Spin-polarized electrons in the n = 3 Landau level at ν = 3/5 with Rytova–Keldysh repulsion: bounds in the thermodynamic limit

Spin-polarized electrons are restricted to the n = 3 Landau level of the infinite plane, at filling ν = 3/5. In units of the magnetic length ℓ and e²/ℓ, the potential's Fourier transform is 2πf(q)/q with f = 1/(1 + 2 q), the level's form factor is F(q) exp(−q²/4) with F = 1 − (3/2) q² + (3/8) q⁴ − (1/48) q⁶, and a uniform background cancels the q = 0 term. Bound e, the least energy per particle of a translation-invariant state.

Bounds are rounded outwards (lower ones down, upper ones up). Gaps come from the printed numbers.

A full level has the exchange energy −X, with X = ½∫ f F² exp(−q²/2) dq ≈ 0.173843 (rounded up), and uniform Hartree–Fock has e₀ = −νX ≈ −0.10431. Fourier components b_G of the local filling add Σ b_G² U(G)/(2ν), where U is the direct minus the exchange potential. These periodic states (the crystals are triangular), averaged over translations, bound e from above. Each shows its first shells with |b_G| > 0.002, with U at the unrounded G, and r collects the other shells and the rounding.
Stripes of wave number 0.85, G ≈ 0.85, 1.70, 2.55: e₀ + (5/6)·[2·0.303²·(−0.305) + 2·0.094²·(−0.266) + 2·0.062²·(−0.254) + r] ≤ −0.16037, with r ≈ −0.00462.
Hole crystal, G ≈ 1.70, 2.95, 3.41: e₀ + (5/6)·[6·0.193²·(−0.267) + 6·0.048²·(−0.245) + 6·0.018²·(−0.237) + r] ≤ −0.157, with r ≈ −8×10⁻⁵.
Two-hole bubbles, G ≈ 1.20, 2.09, 2.41: e₀ + (5/6)·[6·0.177²·(−0.273) + 6·0.012²·(−0.269) + 6·0.042²·(−0.259) + r] ≤ −0.157, with r ≈ −0.01.
Three-hole bubbles, G ≈ 0.98, 1.70, 1.97: e₀ + (5/6)·[6·0.174²·(−0.300) + 6·0.019²·(−0.267) + 6·0.047²·(−0.271) + r] ≤ −0.16159, with r ≈ −0.01007.

The pair projector on relative angular momentum m has the Fourier transform 4π L_m(q²) exp(−q²/2), with Laguerre's L_m. A positive-definite interaction costs at least its Hartree energy less its self-energy, which for that projector is ν − (−1)^m per particle. Pairs with even m don't occur, so their energies can be changed freely, and the others can be lowered. So add any pair energies w_m with w_m ≤ 0 for odd m and P(q) = f F² + 2q Σ w_m L_m(q²) ≥ 0 for q ≥ 0. As hole pairs can't be negative, the number of pairs per particle at each odd m is also at least 2(2ν − 1)/ν = 2/3. Then e ≥ −X − (2/5) Σ_even w_m + (14/15) Σ_odd w_m.
With w₀, …, w₈ = −0.0054, 0, −0.0036, 0, −0.0022, −0.0012, −0.0045, −0.0011, 0.0001, Σ w_m L_m(x) = −0.0179 + 0.0559 x − 0.1166 x²/2! + 0.1437 x³/3! − 0.1072 x⁴/4! + 0.0457 x⁵/5! − 0.0094 x⁶/6! + 0.0003 x⁷/7! + 0.0001 x⁸/8!, at x = q². An exact root count shows P ≥ 0, with local minima of 9.5×10⁻⁵ at q ≈ 0.91, 0.0019 at q ≈ 2.18 and 0.073 at q ≈ 3.33. So e ≥ −0.173843 + (−2/5)·(−0.0156) + (14/15)·(−0.0023) ≥ −0.16975.

The table gives the best such bound, with w_m to six places, as more m are used, so its rows are separate certificates that can beat the more coarsely rounded working above. It also describes the dual optimum (uncertified): the rings where P = 0, which carry all its structure factor, and its pairs per particle in each channel, which would be 6/5 without correlations.
m ≤ | e ≥ | gap | first rings, q | pairs, m = 1, 3, … | time
0 | −0.17385 | 21% | – | – | 20 ms
2 | −0.17385 | 21% | – | – | 50 ms
4 | −0.17385 | 21% | – | – | 70 ms
6 | −0.17385 | 21% | – | – | 90 ms
8 | −0.16942 | 14% | 0.91, 2.19, 3.37 | 1.27, 1.11, 0.67, 0.67 | 0.2 s
12 | −0.16924 | 13% | 0.92, 2.25, 3.35 | 1.33, 0.99, 0.67, 0.67 | 0.2 s
20 | −0.16923 | 13% | 0.92, 2.26, 3.34 | 1.33, 0.98, 0.67, 0.67 | 0.4 s
32 | −0.16923 | 13% | 0.92, 2.26, 3.34 | 1.33, 0.98, 0.67, 0.67 | 1 s
So −0.16923 ≤ e ≤ −0.16159, with the lower bound from the row m ≤ 20, whose own certificate isn't printed. Gaps are shares of e₀ − (−0.16159) = 0.05728, and include the trial state's error.

Other fillings, with m ≤ 20:
ν | e ≥ | e ≤ | best state tried
1/6 | −0.15658 | −0.14514 | electron crystal
1/4 | −0.16178 | −0.15220 | two-electron bubbles
1/3 | −0.16534 | −0.15533 | three-electron bubbles
2/5 | −0.16692 | −0.15546 | three-electron bubbles
1/2 | −0.16887 | −0.15753 | stripes of wave number 0.85